Sums of squares for the gap of a 4-state chain with a matrix-product ground state

On an infinite chain with the states |0⟩, |1⟩, |2⟩, |3⟩, Ω has amplitudes ⋯A(s₁)A(s₂)⋯, where
A(0) = [[0,1], [3,2]]
A(1) = [[1,2], [1,2]]
A(2) = [[0,0], [2,2]]
A(3) = [[1,0], [2,0]]
In H = Σhᵢ, each h projects 2 adjacent sites on the kernel of their density matrix in Ω. Bound the bulk gap Δ.

All bounds are rounded outwards (lower ones down, upper ones up). The percentage width comes from the printed bounds, as does the percentage after “at least”, which is rounded down.

The entries of A(s₁)A(s₂) give the 2-site states that occur in Ω:
(1,1): 3|00⟩ + |01⟩ + 2|02⟩ + 2|03⟩ + 6|10⟩ + 3|11⟩ + 4|12⟩ + 5|13⟩ + |31⟩ + |33⟩
(1,2): 2|00⟩ + 2|01⟩ + 2|02⟩ + 5|10⟩ + 6|11⟩ + 4|12⟩ + |30⟩ + 2|31⟩
(2,1): 6|00⟩ + 5|01⟩ + 4|02⟩ + 7|03⟩ + 6|10⟩ + 3|11⟩ + 4|12⟩ + 5|13⟩ + 6|20⟩ + 4|21⟩ + 4|22⟩ + 6|23⟩ + 2|31⟩ + 2|33⟩
(2,2): 7|00⟩ + 10|01⟩ + 4|02⟩ + 5|10⟩ + 6|11⟩ + 4|12⟩ + 6|20⟩ + 8|21⟩ + 4|22⟩ + 2|30⟩ + 4|31⟩
They span 4 of 16 dimensions. Products of length 1 span all 2×2 matrices and 2 sites have exactly 4 zero-energy states. So on any longer stretch those differ only by their end indices, and Ω is the infinite chain's only one. The range of h, split into the parts P that it does not mix, is the orthogonal complement, spanned by these vectors:
P₁: |32⟩
P₂: |02⟩ − |31⟩ − |33⟩; |01⟩ − |02⟩ + |03⟩ − |20⟩ − |33⟩; |02⟩ − |12⟩ − |22⟩ + |31⟩ + |33⟩; 2|30⟩ − |31⟩ + |33⟩; |03⟩ + |11⟩ − |12⟩ + |20⟩ − |22⟩ − |23⟩ − |31⟩; 2|10⟩ − |11⟩ − |12⟩ − |13⟩; |00⟩ − |01⟩ − |10⟩ + |11⟩ + |21⟩ − |22⟩ − |30⟩ + |33⟩; 2|00⟩ − |01⟩ − |02⟩ − |03⟩ + |23⟩ − |33⟩; 2|00⟩ − |02⟩ − |11⟩ + |12⟩ − |13⟩ − |21⟩; |03⟩ + |11⟩ − |12⟩ − |20⟩ + 2|22⟩ − |23⟩ − |31⟩; |00⟩ − |01⟩ − |02⟩ + |03⟩ − |10⟩ + |12⟩ − |20⟩ + |21⟩ + |30⟩ + |31⟩ − |33⟩

The transfer map E(X) = ΣA(s)XA(s)ᵀ is [[2,2,2,5], [3,2,5,6], [3,5,2,6], [18,12,12,12]] on X₁₁,X₁₂,X₂₁,X₂₂. From (x + 3)(x³ − 21x² − 124x + 102) = 0 its top eigenvalue is λ = 25.67, with left eigenvector L = [[1,0.7843], [0.7843,1.054]] and right R = [[1,1.338], [1.338,3.665]]. The next in modulus is −5.41, so the correlation length is 0.642.

One site has density matrix [[0.354,0.378,0.245,0.111], [0.378,0.426,0.254,0.112], [0.245,0.254,0.173,0.076], [0.111,0.112,0.076,0.047]]. A single mode Σₓe^(ikx)(Oₓ − ⟨O⟩)Ω is orthogonal to Ω, so Δ is at most its energy f/S, where f and S are the Fourier sums over all x of ⟨O₀†HOₓ⟩ and of the connected Cₓ = ⟨O₀†Oₓ⟩. Cₓ and S come from unrounded values. The 9 best distinct bounds from the |s⟩⟨t|, with k the best multiple of π/2 or π/3 for each O:
O | ⟨O⟩ | C₀, C₁, C₂ | f | k | S | Δ ≤
|1⟩⟨0| | 0.378 | 0.211, 0.0133, −0.000748 | 0.1913 + 0.06358 cos k | π | 0.1829 | 0.699
|1⟩⟨1| | 0.426 | 0.245, −0.0321, 0.00664 | 0.214 + 0.0171 cos k | π | 0.325 | 0.606
|1⟩⟨2| | 0.254 | 0.109, 0.0146, −0.00130 | 0.10068 + 0.039072 cos k | π | 0.076343 | 0.807
|1⟩⟨3| | 0.112 | 0.0341, 0.00926, −0.00137 | 0.0360 + 0.0195 cos k | π/2 | 0.0368 | 0.979
|2⟩⟨2| | 0.173 | 0.143, −0.00300, 0.000489 | 0.203 + 0.0223 cos k | π | 0.150 | 1.21
|3⟩⟨0| | 0.111 | 0.342, −0.00494, 0.000774 | 0.408 + 0.0783 cos k | π | 0.354 | 0.932
|3⟩⟨1| | 0.112 | 0.413, 0.00926, −0.00137 | 0.4909 + 0.1174 cos k | π | 0.3914 | 0.955
|3⟩⟨2| | 0.0757 | 0.167, −0.00573, 0.000932 | 0.2056 + 0.03017 cos k | π | 0.1811 | 0.969
|3⟩⟨3| | 0.0467 | 0.0446, −0.000364, −0.0000573 | 0.052756 + 0.0087898 cos k | π | 0.045145 | 0.974
Optimizing a plane wave of one tensor B that replaces the A's on 1, 2, 3, 4 sites (12, 48, 192, 768 parameters, 3 s) gives Δ ≤ 0.38239, 0.381759, 0.381758, 0.381758 at k = π.

A short certificate, checked exactly, is M = {h₁,h₂} + ΣᵢΣ_P aᵢ(P) Pᵢ ≥ 0, where h = ΣP:
P | a₁, a₂ | 1 − Σa
P₁ | 0, 0.86 | 0.14
P₂ | 0.4, 0.46 | 0.14
The anticommutators have total weight 1 at distance 1, as in H², and farther terms commute and have products ≥ 0. So the translates of M add up to at most H² − 0.14H, and Δ ≥ 0.14.

Lower bounds. Let εₘ be the least nonzero level of m consecutive terms with open ends. Terms more than 1 apart commute, so their products are ≥ 0, and ‖h‖ ≤ 1. Squaring the block and adding its translates, as Knabe did, then gives Δ ≥ (mεₘ − 1)/(m − 1). Gosset and Mozgunov's weights j(m + 1 − j) on the terms give (25/18)(ε₃ − 3/10) at m = 3. More flexibly, a semidefinite program makes Σᵢⱼhᵢhⱼ/(m − |i − j|) − γΣhᵢ/m + Y⊗1 − 1⊗Y ≥ 0 on the block, where Y acts on the excited states of m − 1 terms, within each class of strings that they connect. Over all translates Y cancels and only distant products are missing, so H² ≥ γH and Δ ≥ γ.
m | largest matrix | εₘ ≥ | Knabe | Gosset–Mozgunov | unknowns in Y | γ | seconds
2 | 64 | 0.5686 | 0.1372 | 0.1372 | 67 | 0.3759 | 0.08
3 | 256 | 0.4830 | 0.2245 | 0.254 | 1830 | 0.381711 | 4

What mattered at m = 3. Each version of that inequality is limited by a worst block state (uncertified), whose products at distance 0, 1, … add up to about the best γ, in units of its energy. With Y = 0 it has 26, 50, 24% of its energy on successive terms, whereas Y forces equal shares.
version | % of its energy in the leading parts of h | products by distance | γ
Y = 0 | P₂: 96, P₁: 4 | 1.000, −0.776, 0.001 | 0.225
no products beyond distance 1 | P₂: 95, P₁: 5 | 1.000, −0.623 | 0.3768
full | P₂: 95, P₁: 5 | 1.000, −0.620, 0.002 | 0.381711
The best trial state puts 5, 95% of its energy in P₁, P₂.

So 0.381711 ≤ Δ ≤ 0.381758, a width of 0.012% of the upper bound. The level ε₃ exceeds Δ by at least 26%. A ring of 7 sites has gap 0.408 (uncertified), but these bounds are for the infinite chain.